Anticommutation bounds for the Kitaev–Ising model on a 13-site fragment of the square lattice

With Pauli matrices X, Y, Z on 13 sites, H is the sum of
−ZᵢZⱼ + 2XᵢXⱼ on i–j = 2–5, 4–7, 8–11, 9–10, 12–13
−ZᵢZⱼ + 2YᵢYⱼ on i–j = 1–2, 3–6, 4–5, 8–9, 10–13, 11–12
ZᵢZⱼ on i–j = 1–4, 2–3, 5–6, 7–8, 9–12
Bound its lowest eigenvalue E₀.

Bounds, including those on the stars' eigenvalues, are rounded outwards (lower ones down, upper ones up). Percentages come from the printed bounds.

The 27 terms alone give E₀ ≥ −16×1 − 11×2 = −38. If strings P anticommute in pairs, (Σ cP)² = Σ c². Split H into such groups, and add up their minima:
  2X₂X₅ + 2Y₁Y₂ + Z₂Z₃ ≥ −3
  2X₄X₇ + 2Y₄Y₅ + Z₁Z₄ ≥ −3
  2X₈X₁₁ + 2Y₈Y₉ + Z₇Z₈ ≥ −3
  −Z₉Z₁₀ + 2Y₁₀Y₁₃ ≥ −√5
  2X₉X₁₀ − Z₈Z₉ ≥ −√5
  2X₁₂X₁₃ + 2Y₁₁Y₁₂ + Z₉Z₁₂ ≥ −3
  2Y₃Y₆ + Z₅Z₆ ≥ −√5
  the 9 terms left, one by one, ≥ −9
So E₀ ≥ −9×1 − 4×3 − 3×√5 ≥ −27.709.

Halving some terms between two groups does better:
  −Z₂Z₅ + Y₁Y₂ ≥ −√2
  X₂X₅ − Z₁Z₂ ≥ −√2
  X₂X₅ + Y₁Y₂ + Z₂Z₃ ≥ −√3
  −Z₄Z₇ + Y₄Y₅ ≥ −√2
  X₄X₇ − Z₄Z₅ ≥ −√2
  X₄X₇ + Y₄Y₅ + Z₁Z₄ ≥ −√3
  −Z₈Z₁₁ + Y₈Y₉ ≥ −√2
  X₈X₁₁ + Y₈Y₉ + Z₇Z₈ ≥ −√3
  X₈X₁₁ − Z₁₁Z₁₂ ≥ −√2
  −Z₉Z₁₀ + Y₁₀Y₁₃ ≥ −√2
  X₉X₁₀ − Z₈Z₉ ≥ −√2
  X₉X₁₀ − Z₁₀Z₁₃ ≥ −√2
  −Z₁₂Z₁₃ + Y₁₀Y₁₃ ≥ −√2
  2X₁₂X₁₃ + 2Y₁₁Y₁₂ + Z₉Z₁₂ ≥ −3
  −Z₃Z₆ ≥ −1
  2Y₃Y₆ + Z₅Z₆ ≥ −√5
So E₀ ≥ −10×√2 − 3×√3 − 3 − 1 − √5 ≥ −25.575.

Or split H into stars, each with half of each of one site's bonds. Their lowest eigenvalues are at least −1.619 for {1,3,6,7}, −2.233 for {2,4,5,8,9,12} and −2.001 for {10,11,13}, so E₀ ≥ −25.877.

From above, take a stabilizer state with Z₂Z₅ = Z₄Z₇ = Z₃Z₆ = Z₈Z₉ = Z₁₀Z₁₃ = Z₁₁Z₁₂ = +1 and X₂X₅ = X₄X₇ = Y₃Y₆ = Y₈Y₉ = Y₁₀Y₁₃ = Y₁₁Y₁₂ = −1. The other 15 terms average 0, as each anticommutes with one of these (Z₈Z₁₁ with Y₈Y₉, X₈X₁₁ with Z₈Z₉, Z₉Z₁₀ with Y₈Y₉, X₉X₁₀ with Z₈Z₉, Z₁₂Z₁₃ with Y₁₀Y₁₃, X₁₂X₁₃ with Z₁₀Z₁₃, Z₁Z₂ with X₂X₅, Y₁Y₂ with Z₂Z₅, …). So E₀ ≤ −6×2 − 6×1 = −18.

A Lanczos vector on 8192 states certifies E₀ ≤ −21.38836. Relative to that upper bound, the groups are 20% off, the stars 21% and the stabilizer state 16%. A moment bound minimizes ⟨H⟩ requiring only ⟨O†O⟩ ≥ 0, for O in the span of 1 and:
  the 39 single Paulis (130 moments after symmetry): E₀ ≥ −34.949, 63% off
  the 27 terms, knowing only which anticommute (Lovász): E₀ ≥ −25.453, 19% off
  the terms, with their true products (323 moments): E₀ ≥ −24.221, 13% off
  + all strings on a site or bond (1149 moments, 0.7 s): E₀ ≥ −22.220, 3.9% off
  + products of touching terms (2295 moments, 4 s): E₀ ≥ −21.758, 1.7% off

Uncertified means of each type of term:
term | Lovász | last relaxation | a ground state
ZZ on 2–5, 4–7, 8–11, … | 0.752 | 0.579 | 0.588
XX | −0.646 | −0.603 | −0.555
ZZ on 1–2, 3–6, 4–5, … | 0.803 | 0.633 | 0.699
YY | −0.681 | −0.650 | −0.645
ZZ on 1–4, 2–3, 5–6, … | −0.449 | −0.246 | −0.193